Deep tunnelling of CD₃ in 1,1-dibromo-1-chloroethane

The CD₃ group of 1,1-dibromo-1-chloroethane (SMILES CC(Cl)(Br)Br) turns about its C–C bond. In cm⁻¹, on 2π-periodic functions,

H = −2.63 d²/dφ² + V, V = 2074(1 − cos 3φ)/2 + 20(1 − cos 6φ)/2.

V was fitted to MP2/def2-TZVP energies along a relaxed scan, and F = 2.63 comes from the reduced moment of inertia; the rounded numbers define H.

The ground state, of energy E₀, has period 2π/3. The lowest level whose state gains a phase exp(2πi/3) over that angle lies higher by δ. Bound δ without subtracting two energies. All claims are about this model, not about experiment.

Bounds on E₀, δ and the integrals M and R are rounded outwards (lower ones down, upper ones up), but the tabulated q± and ψ± to the nearest. Ratios, percentages and bounds on δ come from the printed numbers.

Put θ = 3φ, let ψ be the ground state, and write M = ∫ψ² dθ and R = ∫ψ⁻² dθ over one period. Write the other state as fψ, with f(θ + 2π) = exp(2πi/3)f(θ). Then δ = min 23.67∫ψ²|f′|²/∫ψ²|f|². Over any period f changes by √3|f|, so by Cauchy–Schwarz 3|f|² ≤ R∫ψ²|f′|², and δ ≥ 71.01/(MR). Since 4·20 < 2074, V rises all the way from θ = 0 to π, and ψ falls. Now try f = 1 + (exp(2πi/3) − 1)t, with t(θ) = R⁻¹∫₀^θ ψ⁻². It has |f|² = 1 − 3t(1 − t), and ψ²t ≤ θ/R up to π, so ∫ψ²|f|² ≥ M − 3π²/R and δ ≤ 71.01/(MR − 3π²).

A rough E₀ is enough. With c = cos θ, exp(4.64c) has local energy 547.3944 − 927.1712c + 489.6056c² ≥ 108.4, which is Barta's lower bound. The state cos^18(θ/2) has ⟨c⟩ = 18/19 and energy 23.67·18²/140 + 2074/38 + 20·37/(19·20) ≈ 54.78 + 54.58 + 1.95. So 108.4 ≤ E₀ ≤ 111.4.

Start at the barrier top with ψ = 1, ψ′ = 0, and follow ψ″ = qψ, q = (V − E₀)/23.67, into the well. By Sturm's comparison a larger q makes ψ larger. On 4 steps of 45°, use q₊ = (max V − 108.4)/23.67 or q₋ = (min V − 111.4)/23.67, with values of ψ± at each step's end:

θ | V | q₋ | q₊ | ψ₋ | ψ₊
180° to 135° | 2074.0 to 1780.3 | 70.51 | 83.04 | 366 | 642
135° to 90° | 1780.3 to 1057.0 | 39.95 | 70.63 | 61000 | 492000
90° to 45° | 1057.0 to 313.7 | 8.548 | 40.08 | 954000 | 8.26×10⁷
45° to 0° | 313.7 to 0.0 | −4.706 | 8.675 | held | 1.31×10⁹

The first entries are cosh(8.397π/4) and cosh(9.113π/4). ψ₋ is held constant from the step on which it would turn down, since the true ψ keeps rising. Integrating exactly, M ≤ 2∫ψ₊² ≤ 5.64×10¹⁷ and R ≤ 2∫ψ₋⁻² ≤ 0.239, which already proves δ ≥ 5.26×10⁻¹⁶ cm⁻¹. The table refines the steps, and its starred rows use 111.238 ≤ E₀ ≤ 111.239, from 17 plane waves and a Schur complement.

steps | M | R | δ | upper/lower | time
4 | [1.73×10¹², 5.64×10¹⁷] | [0.219, 0.239] | [5.26×10⁻¹⁶, 1.88×10⁻¹⁰] | 360000 | 1 ms
20 | [6.37×10¹⁴, 8.17×10¹⁵] | [0.21952, 0.22047] | [3.94×10⁻¹⁴, 5.08×10⁻¹³] | 13 | 2 ms
100 | [1.75×10¹⁵, 3.09×10¹⁵] | [0.21960, 0.21987] | [1.04×10⁻¹³, 1.85×10⁻¹³] | 1.78 | 9 ms
500 | [2.14×10¹⁵, 2.54×10¹⁵] | [0.21963, 0.21983] | [1.27×10⁻¹³, 1.52×10⁻¹³] | 1.20 | 40 ms
2500 | [2.23×10¹⁵, 2.44×10¹⁵] | [0.21963, 0.21982] | [1.32×10⁻¹³, 1.45×10⁻¹³] | 1.098 | 200 ms
2500* | [2.238×10¹⁵, 2.284×10¹⁵] | [0.2197990, 0.2198030] | [1.414×10⁻¹³, 1.444×10⁻¹³] | 1.021 | 200 ms
20000* | [2.2580×10¹⁵, 2.2637×10¹⁵] | [0.21980069, 0.21980124] | [1.4271×10⁻¹³, 1.4308×10⁻¹³] | 1.0026 | 1.4 s

At 2500 steps the rough E₀ accounts for 78% of ln(upper/lower). In the end E₀ is known to 0.001 cm⁻¹ and δ to 3.7×10⁻¹⁶, or 0.26% of itself; subtraction would need both levels to 19 digits (uncertified, it gives 1.4290×10⁻¹³). Half a tunnelling period of the CD₃ group in 1,1-dibromo-1-chloroethane is about 120 s. Mathieu's deep-well formula 142.02·√(2/π)·s^(3/4)·exp(−4√s), with s = 2074/23.67 ≈ 87.6215 and the term 20(1 − cos 6φ)/2 ignored, gives 1.78×10⁻¹³, or 1.25 times the lower bound.

Gaps and ratios use the printed bounds unless stated. Intermediate decimals and uncertified values are each rounded from full precision. The final bounds are the row with 20000 steps, and the worked staircase is the first row.